Spectral gap of a quantum graph with 14 vertices and 21 wires

The wires are AF, BC, DE, DF, DG, IJ of length 1; AB, AL, GK, HI, KL of length 2; BL, CD, CM, EF, EH, EL, FG, HJ, IN, JK of length 3. The Hamiltonian is −d²/dx², with ψ continuous and outgoing slopes that add up to zero at each vertex, so λ₁ = 0. Bound the gap λ₂. How far does it rise when two vertices are merged?

Bounds are rounded outwards (lower ones down, upper ones up). Percentages and ratios come from the printed bounds.

Cutting CM or IN disconnects the graph, so rearrangement compares it only with an interval of the same length 46 (Nicaise): λ₂ ≥ π²/2116 ≥ 0.00466.

From above, take ψ linear on each wire, with A = −4, B = −5, C = −6, D = −3, E = −1, F = −3, G = −2, H = 7, I = 9, J = 8, K = 0, L = −3, M = −7, N = 12.

wire | ℓ | ∫ψ′² | ∫ψ | ∫ψ²
AB | 2 | 1/2 | −9 | 122/3
AF | 1 | 1 | −7/2 | 37/3
AL | 2 | 1/2 | −7 | 74/3
BC | 1 | 1 | −11/2 | 91/3
BL | 3 | 4/3 | −12 | 49
CD | 3 | 3 | −27/2 | 63
CM | 3 | 1/3 | −39/2 | 127
DE | 1 | 4 | −2 | 13/3
DF | 1 | 0 | −3 | 9
DG | 1 | 1 | −5/2 | 19/3
EF | 3 | 4/3 | −6 | 13
EH | 3 | 64/3 | 9 | 43
EL | 3 | 4/3 | −6 | 13
FG | 3 | 1/3 | −15/2 | 19
GK | 2 | 2 | −2 | 8/3
HI | 2 | 2 | 16 | 386/3
HJ | 3 | 1/3 | 45/2 | 169
IJ | 1 | 1 | 17/2 | 217/3
IN | 3 | 3 | 63/2 | 333
JK | 3 | 64/3 | 12 | 64
KL | 2 | 9/2 | −3 | 6
all | 46 | 427/6 | −5/2 | 3691/3

With its mean removed, λ₂ ≤ (427/6)/(3691/3 − (−5/2)²/46) = 39284/679069 ≤ 0.05785.

On all such functions, ∫ψ′² − 0.054∫ψ² has the diagonal (1.91, 1.725, 1.541, 3.225, 1.82, 2.523, 1.725, 1.023, 1.725, 1.541, 1.207, 1.487, 0.2793, 0.2793) and the off-diagonals −1.009 for ℓ = 1, −0.518 for ℓ = 2 and −0.3603 for ℓ = 3. Of its pivots 1.91, 1.58, 0.898, 3.08, 1.49, 1.19, 0.682, 0.848, 1.41, 0.315, −0.049, 55.5, 0.187, 0.020, one is negative, so these functions' gap exceeds 0.054. The rest of a general ψ vanishes at the vertices, adds its energy without a cross term, and costs at least π²/9. By Cauchy–Schwarz, 1/λ₂ ≤ 1/0.054 + 9/π², so λ₂ ≥ 0.05146. Dividing the wires into equal elements, the same two arguments give:

length | nodes | lower | upper | width/upper | time
1 | 39 | 0.05462 | 0.05494 | 0.58% | 4 ms
1/2 | 85 | 0.054670 | 0.054746 | 0.14% | 8 ms
1/4 | 177 | 0.054680 | 0.054700 | 0.037% | 20 ms
1/8 | 361 | 0.0546827 | 0.0546875 | 0.0088% | 90 ms

On a wire of length ℓ, a solution of energy k² is fixed by its end values, which allows an exact count. The number of levels below k² is Σ⌊kℓ/π⌋ plus the number of negative Gaussian pivots of the vertex matrix with diagonal Σ cot kℓ and off-diagonals −1/sin kℓ.

Here every kℓ is below π, so only the pivots count.

k | pivots, A to N | count
0.23384 | 8.16, 6.76, 3.81, 13.1, 6.33, 5.02, 2.82, 3.56, 5.98, 1.23, −0.887, 66.1, 0.765, 9.3×10⁻⁵ | 1
0.23385 | 8.16, 6.76, 3.81, 13.1, 6.33, 5.02, 2.82, 3.56, 5.98, 1.23, −0.888, 66.0, 0.765, −8.7×10⁻⁵ | 2

The count alone gives 0.0546811 ≤ λ₂ ≤ 0.0546859, and its lower bound is 12 times the first one. The elements' best lower bound is sharper, so in all 0.0546827 ≤ λ₂ ≤ 0.0546859.

Merging is one constraint, so the new gap lies between λ₂ and λ₃. The same count gives λ₃ ≤ 0.1437, and is repeated for seven of the 91 pairs, starting where the trial ψ differs most.

merged | trial ψ at its vertices | new λ₂ ≥ | new λ₂ ≤ | change of midpoint
M with N | −7, 12 | 0.094056 | 0.094057 | +72%
H with M | 7, −7 | 0.080757 | 0.080758 | +48%
F with J | −3, 8 | 0.10546 | 0.10547 | +93%
H with K | 7, 0 | 0.070983 | 0.070984 | +30%
J with N | 8, 12 | 0.057950 | 0.057951 | +6.0%
A with G | −4, −2 | 0.056028 | 0.056029 | +2.5%
A with L | −4, −3 | 0.055345 | 0.055347 | +1.2%

Among these, the largest rise is 93%, for F with J.